Delsarte–Yudin bounds for 29 particles on the sphere S³ with the soft-core repulsion 1/(1 + (r/1.2)³)

N = 29 classical particles lie on the unit sphere in ℝ⁴, and r is the chord between two. The energy E sums 1/(1 + (r/1.2)³) over all 406 pairs, and E₀ is its minimum. Particles may coincide.

Bounds are rounded outwards (lower ones down, upper ones up). Gaps and the slack on the trial come from the printed bounds, and shares of the slack are rounded so that they add up.

Write 1/(1 + (r/1.2)³) as f(t), with t = x·y = 1 − r²/2. The zonal polynomials of S³ are P₁ = t, P₂ = (4t² − 1)/3, P₃ = 2t³ − t, P₄ = (16t⁴ − 12t² + 1)/5, P₅ = (16t⁵ − 16t³ + 3t)/3, … By the addition theorem, each structure factor S_k = 1 + (2/29) Σ_pairs P_k(t) is a sum of squares. For h = Σ c_k P_k,
E = 420.5 c₀ − 14.5 h(1) + Σ_pairs (f − h) + 14.5 Σ_(k≥1) c_k S_k,
so E₀ ≥ 420.5 c₀ − 14.5 h(1) if h ≤ f and c₁, c₂, … ≥ 0. Numerically f = 0.440 + 0.403 P₁ + 0.179 P₂ + 0.0359 P₃ − 0.0143 P₄ − 0.0194 P₅ − 0.0125 P₆ + … The negative P₄ term rules out h = f.

Linear programs find h, and interval arithmetic proves h ≤ f. The dual optimum (uncertified) gives a particle w partners at each contact point t, and its first negative S_k shows the least degree worth trying next.
degree | t (w) with w ≥ 0.01 | f(t) | lower bound | next S_k ≤ −0.002 (k ≤ 20) | seconds
1 | −0.036 (28) | 0.367 | 148.9 | S₂ = −8.3 | 0.05
2 | −1 (5.4), 0.194 (22.6) | 0.178, 0.458 | 164.01 | S₃ = −8.5 | 0.1
3 | −1 (3.6), 0 (21.8), 1 (2.6) | 0.178, 0.379, 1 | 167.003 | – | 0.1

The best of 300 descents puts the particles on 8 sites, to within r = 0.02: 5 sites holding 4 and 3 sites holding 3. Pairs of sites lie at t = −0.995 (×3), −0.989 (×1), −0.068 (×3), −0.039 (×6), −0.001 (×6), 0.045 (×6), 0.074 (×3). Its S_k start 0.0028, 0.031, 0.35, 11, 0.26, 4.0. Its verified energy gives 167.003 ≤ E₀ ≤ 167.258. Random positions average 178.80, so the correlation energy (the amount that the upper bound saves) is 11.54. Relative to the correlation energy, the gap is 159% at degree 1, 28% at 2 and 2.2% at 3.

A short certificate is exactly
h = 0.43159 + 0.3822 P₁ + 0.1572 P₂ + 0.029 P₃,
with h ≤ f proved on 21 subintervals. It has h(1) = 0.99999 against f(1) = 1, so E₀ ≥ 166.983. Its slack on the trial is 0.275. From unrounded values, the S_k supply 85.1% of that, including S₁ (5.7%), S₂ (25.9%) and S₃ (53.5%). The table shares out the rest, assigning the trial's pairs to the nearest local minimum of f − h.
t | P₁, P₂, P₃ | f | h | pairs | share of slack
−1 | −1, 1, −1 | 0.17763 | 0.17759 | 52 | 1.0%
0.001 | 0.001, −0.333, −0.001 | 0.37960 | 0.37954 | 315 | 13.8%
1 | 1, 1, 1 | 1.00000 | 0.99999 | 39 | 0.1%

The same h gives E₀ ≥ 0.215795N² − 0.499995N for every N.
N | lower | trial's sites × occupancy | upper
27 | 143.814 | 3×4 + 5×3 | 144.102
28 | 155.183 | 4×4 + 4×3 | 155.447
29 | 166.983 | 5×4 + 3×3 | 167.258
30 | 179.215 | 6×4 + 2×3 | 179.455
31 | 191.879 | 7×4 + 1×3 | 192.035

Must particles come close? If all pairs have r ≥ r₀, h ≤ f is only needed there, and degree 20 gives E ≥ 167.045 for r₀ = 0.05, E ≥ 167.163 for r₀ = 0.1 and E ≥ 167.564 for r₀ = 0.2. The last exceeds the upper bound, so every ground state has a pair with r < 0.2.